The occupation of 8a′ in hypofluorous acid from density matrices under an energy cap

Hypofluorous acid, HOF, lies in the yz plane, with z pointing from O to F and H on the +y side. It has O–H = 0.97 Å, O–F = 1.42 Å and ∠HOF = 98°. Ĥ is the Coulomb Hamiltonian of 12 electrons (6 more are frozen) in 8 orbitals: 4a′² 5a′² 1a″² 6a′² 7a′² 2a″² of Hartree–Fock (RHF) in cc-pVDZ, and the 2 virtual combinations closest to the STO-3G space. Its rounded integrals define a finite-basis problem, not the continuum one. Energies are in mEh, with totals counted from E(RHF) = −174.746 Eh. The Fock levels are 4a′ −1311 (62% on O), 5a′ −772 (49% on O), 1a″ −717 (72% on F), 6a′ −679 (66% on F), 7a′ −599 (53% on F), 2a″ −536 (72% on O), 8a′ 268 (58% on O) and 9a′ 494 (64% on H). Percentages are uncertified weights of orbitals on atoms and, below, of vectors in excitations i → a of the RHF determinant (only the largest are listed).

ψ is the lowest of 184 ¹A′ states (in Cs), and A is the occupation of 8a′, the number of electrons in that orbital. Operators are projected on these states. Enclose ⟨A⟩ in ψ by semidefinite programs over the 616 elements of the one- and two-electron density matrices, given the electron number N, the spin S and an upper bound U on the energy. Bounds are rounded outwards. Widths are taken from the printed bounds; other table entries, intermediate steps and diagnostics use unrounded values.

The one-electron matrix of A has the rounded eigenvalues 0 (×7), 1. Filling the unrounded ones from either end with 6 pairs gives A₋ = 0 ≤ A ≤ A₊ = 2. Every state has ⟨O†O⟩ ≥ 0 for O ~ aa (D), a†a† (Q) and a†a (G), and ⟨O†O + OO†⟩ ≥ 0 for aaa (T1). For O ~ a†a that keep its spin and spatial symmetry, the eigenstate ψ also obeys 16 Brillouin equations ⟨[Ĥ, O]⟩ = 0 (B) and, being the lowest, stability, ⟨[O†, [Ĥ, O]]⟩ ≥ 0 (St). So ⟨A⟩ lies between the extremes of A over all density matrices that pass these tests and have ⟨Ĥ⟩ ≤ U; no gap is needed. With U = −73.79, from full CI, verified dual solutions give these intervals, whose widths are in units of 0.0820, the distance from RHF's 0 to the uncertified true 0.0820:
conditions | largest block | seconds | energy ≥ | ⟨A⟩ | width
D and occupations ≤ 2 | 24 | 0.87 | −12947 | [A₋, A₊] | 24
DQ | 24 | 1.9 | −159 | [0.00, 0.73] | 8.9
DQG | 40 | 4.2 | −76.8 | [0.049, 0.132] | 1.0
DQG + B | 40 | 4.1 | −76.8 | [0.050, 0.131] | 0.99
DQG + T1 | 94 | 14 | −75.7 | [0.055, 0.121] | 0.80
DQG + T1 + B | 94 | 14 | −75.7 | [0.055, 0.121] | 0.80

B removes under 3% of the DQG width. It cannot raise the energy bound, since the relaxed set is closed under orbital rotations. T1 takes the distance from that bound to U from 3.01 to 1.91, for which a square-root law predicts a width of 0.083×√(1.91/3.01) ≈ 0.066; it is 0.066. Keeping occupations between 0 and 2, DQG + B gives [0.046, 0.139] without D, [0.02, 0.67] without Q and [0.00, 0.72] without G.

On states of this N and S, with the squares O†O sorted by O's spin, the DQG certificates read, with rounded multipliers, A − 0.049 ⪰ 0.00516(U − Ĥ) + squares, whose mean in ψ includes 54% from singlet G, 16% from triplet G and 12% from singlet Q; and 0.132 − A ⪰ 0.00848(U − Ĥ) + squares, whose mean in ψ includes 48% from singlet G, 25% from singlet Q and 18% from triplet G. DQG's extreme one-electron density matrices (uncertified) differ most in:
element | of A | at the minimum | in ψ | at the maximum
8a′ | 1 | 0.050 | 0.082 | 0.131
6a′ | 0 | 1.964 | 1.941 | 1.910
5a′–8a′ | 0 | 0.019 | 0.032 | 0.047
6a′–7a′ | 0 | 0.013 | 0.024 | 0.040
The minimum has |⟨[Ĥ, O]⟩| = 8.9 for the rotation of 4a′ into 8a′, and a violated doublet T1 condition, led by a(6a′) a(7a′) a(8a′). The maximum has |⟨[Ĥ, O]⟩| = 11 for the rotation of 5a′ into 8a′, and a violated doublet T1 condition, led by a(5a′) a(6a′) a(9a′).

Looser caps give these intervals, beside the extremes over genuine states under the same cap:
cap U | all ¹A′ states (uncertified) | DQG | DQG + B | DQG + B + St
none | – | [A₋, A₊] | [A₋, A₊] | [A₋, A₊]
0 (RHF) | [0.00, 0.45] | [A₋, 0.47] | [A₋, 0.47] | [A₋, 0.47]
−71.6 (CISD) | [0.052, 0.120] | [0.04, 0.15] | [0.04, 0.15] | [0.04, 0.15]
−73.79 (full CI) | [0.0804, 0.0836] | [0.049, 0.132] | [0.050, 0.131] | [0.050, 0.131]